Pairing of 18 active neutrons in the orbits above ¹³²Sn: quasi-spin bounds

Above a frozen core, the model keeps five levels (f7/2, p3/2, p1/2, h9/2, f5/2) at ε = 0, 0.9, 1.4, 1.6, 2 MeV, with room for Ω = 4, 2, 1, 5, 3 time-reversed pairs. All 18 neutrons are paired (seniority 0). With p_j pairs in level j, and S₊ = Σ S_j₊ creating a pair in any state,
H = 1.8 p₂ + 2.8 p₃ + 3.2 p₄ + 4 p₅ − G S₊S₋, G = 0.06 MeV.
Bound the lowest energy E in this sector.

Bounds are rounded outwards (lower ones down, upper ones up), and the terms that go into them to the safe side. Gaps come from the printed numbers, unless stated otherwise.

The levels are quasi-spins 2, 1, 1/2, 5/2, 3/2, with S_j₊S_j₋ = p_j(Ω_j − p_j + 1). The Fermi sea p = (4, 2, 1, 2, 0) gives E ≤ 12.8 − 0.06·(4·1 + 2·1 + 1·1 + 2·4) = 11.9. The total quasi-spin is ≤ 15/2, so its Casimir gives S₊S₋ ≤ 9·7 = 63 and E ≥ 12.8 − 0.06·63 = 9.02. The state φ that attains 63 fills each level to 3/5, and has energy (3/5)·34.4 − 3.78 ≤ 16.860.

Schur complement. The state φ draws 9 of 15 places without replacement, so its energy variance is (9·6/14)·[113.52/15 − (34.4/15)²] ≤ 8.9047. Orthogonal to φ the quasi-spin is ≤ 13/2, so S₊S₋ ≤ 8·6 and H ≥ 12.8 − 0.06·48 = 9.92. The lower root of (16.86 − E)(9.92 − E) = 8.9047 gives E ≥ 8.813.

Pair vibrations (RPA). Close the lowest two levels, with six pairs and energy 3.6. Let b = S_j₋/√Ω_j above and S_j₊/√Ω_j below. Then b†b is at most the number of excitations and [b, b†] ≤ 1, so Bogoliubov's sum of squares for true bosons, if stable, still bounds H from below. The modes solve
4/z + 2/(z − 1.8) + 1/(2.8 − z) + 5/(3.2 − z) + 3/(4 − z) = 1/0.06.
At z = 2.4843 the left side is at most 1.6102 + 2.9227 + 3.1676 + 6.9862 + 1.9793 < 1/0.06, so this chemical potential is stable, and the roots below that are ≤ 0.2655 and 2.0711. Their shifts from the closed levels give the zero-point energy, and the three extra pairs count at the chemical potential, so E ≥ 3.6 + 3·2.4843 − (0.2655 − 0) − (2.0711 − 1.8) ≥ 10.516.

Two-level pieces. Write H as a sum of four pieces, each with one step of the spectrum and a share of G, so that E is at least the sum of their minima. With q pairs above level k, a piece is tridiagonal in q, for two quasi-spins that Perron–Frobenius makes maximal.
k | piece | quasi-spins | q | lowest ≥
1 | 1.8 q − 0.0012 S₊S₋ | 2, 11/2 | 5 to 9 | 8.9530
2 | 1 q − 0.0318 S₊S₋ | 3, 9/2 | 3 to 9 | 1.9622
3 | 0.4 q − 0.0168 S₊S₋ | 7/2, 4 | 2 to 8 | 0.3155
4 | 0.8 q − 0.0102 S₊S₋ | 6, 3/2 | 0 to 3 | −0.3826
Piece 1 has diagonal (8.9532, 10.7496, 12.5508, 14.3568, 16.1676) and off-diagonal −0.0012·(12, √210, √192, √108). Shifted by −8.9530, its pivots are 0.000200, 0.760, 3.60, 5.40, 7.2 > 0.
Piece 2 has diagonal (2.1414, 2.9188, 3.8234, 4.8552, 6.0142, 7.3004, 8.7138) and off-diagonal −0.0318·(12, √250, √288, √252, √160, √54). Shifted by −1.9622, its pivots are 0.179, 0.144, 0.106, 0.133, 2.14, 5.26, 6.7 > 0.
Piece 4 has diagonal (−0.3672, 0.3614, 1.1308, 1.941) and off-diagonal −0.0102·(√108, √160, √126). Shifted by 0.3826, its pivots are 0.0154, 0.0144, 0.355, 2.3 > 0.
Summing all four, E ≥ 10.848.

Barta. No off-diagonal element of H is positive, so E is at least the least local energy Hψ/ψ of any ψ > 0. With the amplitude Π x_j^p_j on each placement of the 9 pairs, Hψ/ψ = Σ 2ε_j p_j − G[9 + (Σ p_j/x_j)(Σ (Ω_j − p_j) x_j)]. For x = 1, 0.656, 0.433, 0.216, 0.0912, the five lowest of the 90 fillings p and the highest are
(1, 0, 0, 5, 3): 28 − 0.06·(9 + 57.0429·4.745) ≥ 11.219
(4, 2, 0, 3, 0): 13.2 − 0.06·(9 + 20.9377·1.1386) ≥ 11.229
(4, 2, 1, 2, 0): 12.8 − 0.06·(9 + 18.6176·0.9216) ≥ 11.230
(4, 0, 0, 2, 3): 18.4 − 0.06·(9 + 46.154·2.393) ≥ 11.233
(4, 2, 0, 2, 1): 14 − 0.06·(9 + 27.273·1.2634) ≥ 11.392
(1, 2, 1, 5, 0): 22.4 − 0.06·(9 + 29.5064·3.2736) ≥ 16.064
So E ≥ 11.219.

The projected BCS state (S₁₊ + 0.46 S₂₊ + 0.18 S₃₊ + 0.091 S₄₊ + 0.032 S₅₊)⁹|0⟩/9! has a squared norm of about 1.72×10⁻⁶, the t⁹ coefficient of (1 + t)⁴ (1 + 0.2116 t)² (1 + 0.0324 t) (1 + 0.008281 t)⁵ (1 + 0.001024 t)³. It has ⟨p⟩ ≈ 3.97, 1.92, 0.779, 2.12, 0.210 and, from unrounded values, Σ 2ε_j⟨p_j⟩ ≤ 13.26998 and ⟨S₊S₋⟩ ≥ 29.45948, so E ≤ 13.26998 − 0.06·29.45948 ≤ 11.5025. Barta's least and greatest local energies Hψ/ψ for a converged ψ > 0 (90 components, 20 ms) give 11.4956 ≤ E ≤ 11.4957, with ⟨p⟩ ≈ 3.97, 1.92, 0.787, 2.11, 0.208. That upper bound is a gain of 0.4043 MeV on the sea, of which this projected state misses 1.7%.

The column G = 0.06 gives the gap from each lower bound above to 11.4957, as a share of that gain. The other two use their own gains, and retuned, unrounded bounds.
method | G = 0.015 | G = 0.06 | G = 0.24 | time
Casimir | 3346% | 612% | 95% | <1 ms
Schur | 7198% | 664% | 60% | <1 ms
bosons | 208% | 242% | 69% | 90 ms
two-level pieces | 680% | 160% | 14% | 70 ms
Barta | 199% | 68% | 9.0% | 40 ms